Weighted Anderson clusters for the spin-½ Heisenberg chain of bow ties

Each cell n ∈ ℤ has spins aₙ, bₙ, cₙ, dₙ and fₙ of length ½ (ħ = 1), and

H = Σₙ [aₙ·cₙ + bₙ·cₙ + cₙ·dₙ + cₙ·fₙ + aₙ·bₙ + dₙ·fₙ + dₙ·aₙ₊₁ + fₙ·bₙ₊₁].

Bound the ground-state energy per cell, e, by sharing each coupling among its copies in a finite cluster, equally and then optimally.

Gaps come from the printed, rounded bounds.

If the translates of K add up to H, then e is at least K's lowest level. All bounds are verified and rounded outwards. On the consecutive sites c₁, d₁, f₁, a₂, b₂, c₂ (written c₁…c₂), equal shares give

K = a₂·c₂ + b₂·c₂ + c₁·d₁ + c₁·f₁ + a₂·b₂ + d₁·f₁ + d₁·a₂ + f₁·b₂.

The sectors of K begin at −2.5321 for total spin 0 (5 multiplets), −2.121 for 1 (9), −0.5 for 2 (5) and 2 for 3 (1). The lowest is a root of λ³ + 3λ² − 3. So e ≥ −2.533.

On b₁…c₂, equal shares give

K = a₂·c₂ + (1/2) (b₁·c₁ + b₂·c₂) + c₁·d₁ + c₁·f₁ + a₂·b₂ + d₁·f₁ + d₁·a₂ + f₁·b₂.

The sectors of K begin at −2.617 for total spin ½ (14 multiplets), −2.054 for 3/2 (14), −0.462 for 5/2 (6) and 2 for 7/2 (1). So e ≥ −2.617.

The lowest multiplet has ⟨b₁·c₁⟩ = −0.58 and ⟨b₂·c₂⟩ = 0.07. To first order, moving part of a positive coupling to a copy with a higher mean raises the level. Optimizing and rounding gives

K = a₂·c₂ + 0.2 b₁·c₁ + 0.8 b₂·c₂ + c₁·d₁ + c₁·f₁ + a₂·b₂ + d₁·f₁ + d₁·a₂ + f₁·b₂.

The sectors of K begin at −2.500 for total spin ½, −2.076 for 3/2, −0.480 for 5/2 and 2 for 7/2. So e ≥ −2.500.

Matrix-product states of bond dimension χ give e ≤ −1.912 (χ = 2), −2.308 (χ = 4), −2.347 (χ = 8), −2.352 (χ = 16) and −2.353 (χ = 32 to 48). For 13 of the 35 clusters tried, picked by their results, the table has the lower bound with equal shares, that level's total spin, and the bound with optimized shares. A gap is the distance to −2.353 as a fraction of |e| ≈ 2.353.

cluster | spins | states | equal shares | total spin | gap | optimized | gap | time
c₁…c₂ | 6 | 64 | −2.533 | 0 | 7.6% | −2.533 | 7.6% | 0.02 s
b₁…c₂ | 7 | 128 | −2.617 | ½ | 11% | −2.500 | 6.2% | 0.03 s
a₁…c₂ | 8 | 256 | −2.563 | 0 | 8.9% | −2.427 | 3.1% | 0.03 s
b₁…d₂ | 8 | 256 | −2.903 | 0 | 23% | −2.485 | 5.6% | 0.05 s
c₁…f₂ | 8 | 256 | −2.563 | 0 | 8.9% | −2.427 | 3.1% | 0.04 s
d₁…a₃ | 8 | 256 | −2.750 | 0 | 17% | −2.538 | 7.9% | 0.03 s
f₁…b₃ | 8 | 256 | −2.750 | 0 | 17% | −2.538 | 7.9% | 0.03 s
d₁…b₃ | 9 | 512 | −2.424 | ½ | 3.0% | −2.424 | 3.0% | 0.02 s
c₁…b₃ | 10 | 1024 | −2.692 | 0 | 14% | −2.424 | 3.0% | 0.1 s
c₁…c₃ | 11 | 2048 | −2.399 | ½ | 2.0% | −2.387 | 1.4% | 0.1 s
b₁…c₃ | 12 | 4096 | −2.556 | 0 | 8.6% | −2.387 | 1.4% | 0.3 s
a₁…c₃ | 13 | 8192 | −2.446 | ½ | 4.0% | −2.383 | 1.3% | 0.3 s
c₁…a₄ | 14 | 16384 | −2.470 | 0 | 5.0% | −2.380 | 1.1% | 2 s

So −2.380 ≤ e ≤ −2.353. The lower bound comes from the row c₁…a₄, whose shares are listed below. The cluster f₁…b₃, which cuts c₁·f₁, d₁·f₁, d₁·a₂ on the left and a₃·c₃, b₃·c₃ on the right, leaves an optimized gap of 0.185, which is 2.5 times the 0.074 of a₁…c₂, which cuts d₀·a₁, f₀·b₁ on the left and c₂·d₂, c₂·f₂ on the right.

On c₁…a₄, the rounded shares below, listed from left to right, prove e ≥ −2.380. At the optimum, some state of the lowest level gives all copies of a term one mean. The means are uncertified.

term | copies' means at equal shares | new shares | common mean at the optimum | trial state
aₙ·cₙ | −0.46, −0.20 | 0.59, 0.41 | −0.216 | −0.206
bₙ·cₙ | −0.16, −0.10 | 0.56, 0.44 | −0.223 | −0.206
cₙ·dₙ | −0.49, −0.15, 0.01 | 0.23, 0.59, 0.18 | −0.204 | −0.206
cₙ·fₙ | −0.16, −0.08, −0.64 | 0.22, 0.67, 0.11 | −0.232 | −0.206
aₙ·bₙ | −0.05, −0.29 | 0.58, 0.42 | −0.179 | −0.196
dₙ·fₙ | −0.05, −0.29, −0.06 | 0.22, 0.66, 0.12 | −0.179 | −0.196
dₙ·aₙ₊₁ | −0.44, −0.54, −0.74 | 0.44, 0.48, 0.08 | −0.578 | −0.569
fₙ·bₙ₊₁ | −0.66, −0.59 | 0.37, 0.63 | −0.568 | −0.569

Periodic rings have the uncertified energies per cell −2.4237 for 2 cells (below [−2.380, −2.353]) and −2.2995 for 3 (above).

With coupling J on fₙ·bₙ₊₁, the cluster b₁…c₂ has these rounded best shares. The upper bounds use χ ≤ 16.

J | equal-share bound | shares of bₙ·cₙ | e ≥ | e ≤
0.25 | −2.215 | 0.3, 0.7 | −2.101 | −2.025
0.5 | −2.330 | 0.25, 0.75 | −2.212 | −2.108
1.5 | −2.945 | 0.1, 0.9 | −2.835 | −2.660
2 | −3.292 | 0, 1 | −3.192 | −2.994